Testing the harmonic approximation for a quadratic-plus-quartic potential on the line

(a) A particle on the line has H = −d²/dx² + V with V = x⁴/2 + x²/2 (ħ²/2m = 1). E₀ is its lowest energy. Let C be the estimate of E₀ from the harmonic approximation at the minimum of V. Prove or refute the claim E₀ ≥ C.
(b) As in (a), with V = x⁴/2 + 4x².

Bounds are rounded outwards (lower ones down, upper ones up), and in the proof C is rounded towards E₀. Gaps and percentages come from the rounded numbers as printed.

(a) The ground state has no node, so work among even states. By symmetry all formulas are written for x > 0.

V is least at x = 0, where V ≈ (1/2)x², a 1-dimensional oscillator. So C = √(1/2) = √2/2 < 0.7072.

For real W(x), integrating ‖ψ′ + Wψ‖² by parts gives H = A†A + U, with A = d/dx + W and U = V + W′ − W² (W(0) = 0 leaves no boundary term). As A†A ≥ 0, E₀ ≥ inf U, and a number lies under U if the difference can be written with no negative term. With W = ax, U = x⁴/2 + (1/2 − a²)x² + a, and inf U is largest near a = 1.00. For W = x,
  W′ = 1 and W² = x²
  U = x⁴/2 − x²/2 + 1
  U − 7/8 = x⁴/2 − x²/2 + 1/8 = (1/2)(x² − 1/2)² ≥ 0
so E₀ ≥ 7/8 = 0.875. That exceeds C, so the claim is true here.

Upper bound. The mean energy of any trial state is at least E₀. The state ψ = e^(−ax²/2) has ⟨xⁿ⁺²⟩/⟨xⁿ⟩ = (n + 1)/(2a), and kinetic energy a/2. So ⟨H⟩ = a/2 + 3/(8a²) + 1/(4a), which has a minimum near a = 1.29, and a = 4/3 gives E₀ ≤ 2/3 + 27/128 + 3/16 = 409/384 < 1.0652.

A more flexible state does better. Take ψ = (1 + x²/2)φ with φ = e^(−x²), so that ψ′/φ = −x³ − x. Averaging over the normalized φ², ⟨xⁿ⁺²⟩/⟨xⁿ⟩ = (n + 1)/4, so ⟨x²⟩ = 1/4, ⟨x⁴⟩ = 3/16, ⟨x⁶⟩ = 15/64 and ⟨x⁸⟩ = 105/256. Then
  norm = ⟨x⁴/4 + x² + 1⟩ = 3/64 + 1/4 + 1 = 83/64
  kinetic = ⟨x⁶ + 2x⁴ + x²⟩ = 15/64 + 3/8 + 1/4 = 55/64
  potential = ⟨x⁸/8 + 5x⁶/8 + x⁴ + x²/2⟩ = 105/2048 + 75/512 + 3/16 + 1/8 = 1045/2048
and E₀ ≤ (55/64 + 1045/2048)/(83/64) = 2805/2656 < 1.0561.

So 0.8750 ≤ E₀ ≤ 1.0561, a gap of 17% of the zero-point energy. Numerically (uncertified) E₀ ≈ 1.05424. On the same scale the lower bound misses it by 17%, and the upper bounds 1.0652 and 1.0561 by 1.0% and 0.18%. C ≈ 0.70711 lies below the numerical E₀ by 33% of that scale.

(b) V is least at x = 0, where V ≈ 4x², a 1-dimensional oscillator. So C = 2.

With W = ax, U = x⁴/2 + (4 − a²)x² + a, and inf U is largest near a = 2.06. For W = 41x/20,
  W′ = 41/20 and W² = 1681x²/400
  U = x⁴/2 − 81x²/400 + 41/20
  U − 323/160 = x⁴/2 − 81x²/400 + 1/32 = (1/2)(x² − 1/4)² + 19x²/400 ≥ 0
so E₀ ≥ 323/160 > 2.0187. That exceeds C, so the claim is true here.

Upper bound. The state ψ = e^(−ax²/2) has ⟨xⁿ⁺²⟩/⟨xⁿ⟩ = (n + 1)/(2a), and kinetic energy a/2. So ⟨H⟩ = a/2 + 3/(8a²) + 2/a, which has a minimum near a = 2.17, and a = 11/5 gives E₀ ≤ 11/10 + 75/968 + 10/11 = 10099/4840 < 2.0866.

So 2.0187 ≤ E₀ ≤ 2.0866, a gap of 3.3% of the zero-point energy. Numerically (uncertified) E₀ ≈ 2.08540. On the same scale the lower bound misses it by 3.2%, and the upper by 0.058%. C = 2 lies below the numerical E₀ by 4.1% of that scale.